Delsarte–Yudin bounds for 44 pure states on ℂP² with the soft-core repulsion 1/(1 + (r/0.6)⁶)

N = 44 pure states of a system with 3 levels act as classical particles. Unit vectors x and y have the distance r = √(1 − |⟨x,y⟩|²). The energy E sums 1/(1 + (r/0.6)⁶) over all 946 pairs, and E₀ is its minimum. Particles may coincide.

Bounds are rounded outwards (lower ones down, upper ones up). Gaps and the slack on the trial come from the printed bounds, and shares of the slack are rounded so that they add up.

Write 1/(1 + (r/0.6)⁶) as f(t), with t = |⟨x,y⟩|². The zonal polynomials of ℂP² are P₁ = (3t − 1)/2, P₂ = (10t² − 8t + 1)/3, P₃ = (35t³ − 45t² + 15t − 1)/4, P₄ = (126t⁴ − 224t³ + 126t² − 24t + 1)/5, P₅ = (462t⁵ − 1050t⁴ + 840t³ − 280t² + 35t − 1)/6, … By the addition theorem, each structure factor S_k = 1 + (1/22) Σ_pairs P_k(t) is a sum of squares. For h = Σ c_k P_k,
E = 968 c₀ − 22 h(1) + Σ_pairs (f − h) + 22 Σ_(k≥1) c_k S_k,
so E₀ ≥ 968 c₀ − 22 h(1) if h ≤ f and c₁, c₂, … ≥ 0. Numerically f = 0.221 + 0.608 P₁ + 0.457 P₂ + 0.00234 P₃ − 0.225 P₄ − 0.148 P₅ + 0.000264 P₆ + … The negative P₄ term rules out h = f.

Linear programs find h, and interval arithmetic proves h ≤ f. The dual optimum (uncertified) gives a particle w partners at each contact point t, and its first negative S_k shows the least degree worth trying next.
degree | t (w) with w ≥ 0.01 | f(t) | lower bound | next S_k ≤ −0.002 (k ≤ 20) | seconds
1 | 0.318 (43) | 0.128 | 121.2 | S₂ = −6.6 | 0.05
2 | 0 (11.5), 0.411 (30.3), 1 (1.2) | 0.045, 0.186, 1 | 161.90 | S₃ = −0.70 | 0.04
3 | 0 (11), 0.4 (30.6), 1 (1.4) | 0.045, 0.178, 1 | 161.97 | S₅ = −0.35 | 0.05
5 | 0.006 (11.4), 0.403 (30.2), 1 (1.4) | 0.045, 0.18, 1 | 162.22 | – | 0.05

The best of 300 descents puts the particles on 18 sites, to within r = 0.02: 8 sites holding 3 and 10 sites holding 2. Between sites t runs from 0.0002 to 0.485. Its S_k start 0.0014, 0.068, 0.60, 6.7, 0.24, 2.8. Its verified energy gives 162.22 ≤ E₀ ≤ 164.12. Random positions average 209.23, so the correlation energy (the amount that the upper bound saves) is 45.11. Relative to the correlation energy, the gap is 95% at degree 1, 4.9% at 2, 4.8% at 3 and 4.2% at 5.

A short certificate is exactly
h = 0.1899 + 0.493 P₁ + 0.309 P₂ + 0.008 P₃,
with h ≤ f proved on 13 subintervals. It has h(1) = 0.9999 against f(1) = 1, so E₀ ≥ 161.82. Its slack on the trial is 2.30. From unrounded values, the S_k supply 25.4% of that, including S₂ (20.1%) and S₃ (4.7%). The table shares out the rest, assigning the trial's pairs to the nearest local minimum of f − h.
t | P₁, P₂, P₃ | f | h | pairs | share of slack
0 | −0.5, 0.333, −0.25 | 0.0446 | 0.0444 | 234 | 12.9%
0.4 | 0.1, −0.2, 0.01 | 0.1776 | 0.1775 | 678 | 61.5%
1 | 1, 1, 1 | 1.0000 | 0.9999 | 34 | 0.2%

The same h gives E₀ ≥ 0.09495N² − 0.49995N for every N.
N | lower | trial's sites × occupancy | upper
42 | 146.49 | 6×3 + 12×2 | 148.82
43 | 154.06 | 7×3 + 11×2 | 156.42
44 | 161.82 | 8×3 + 10×2 | 164.12
45 | 169.77 | 9×3 + 9×2 | 172.21
46 | 177.91 | 10×3 + 8×2 | 180.48

Must particles come close? If all pairs have r ≥ r₀, h ≤ f is only needed there, and degree 20 gives E ≥ 162.42 for r₀ = 0.05, E ≥ 163.02 for r₀ = 0.1 and E ≥ 165.58 for r₀ = 0.2. The last exceeds the upper bound, so every ground state has a pair with r < 0.2.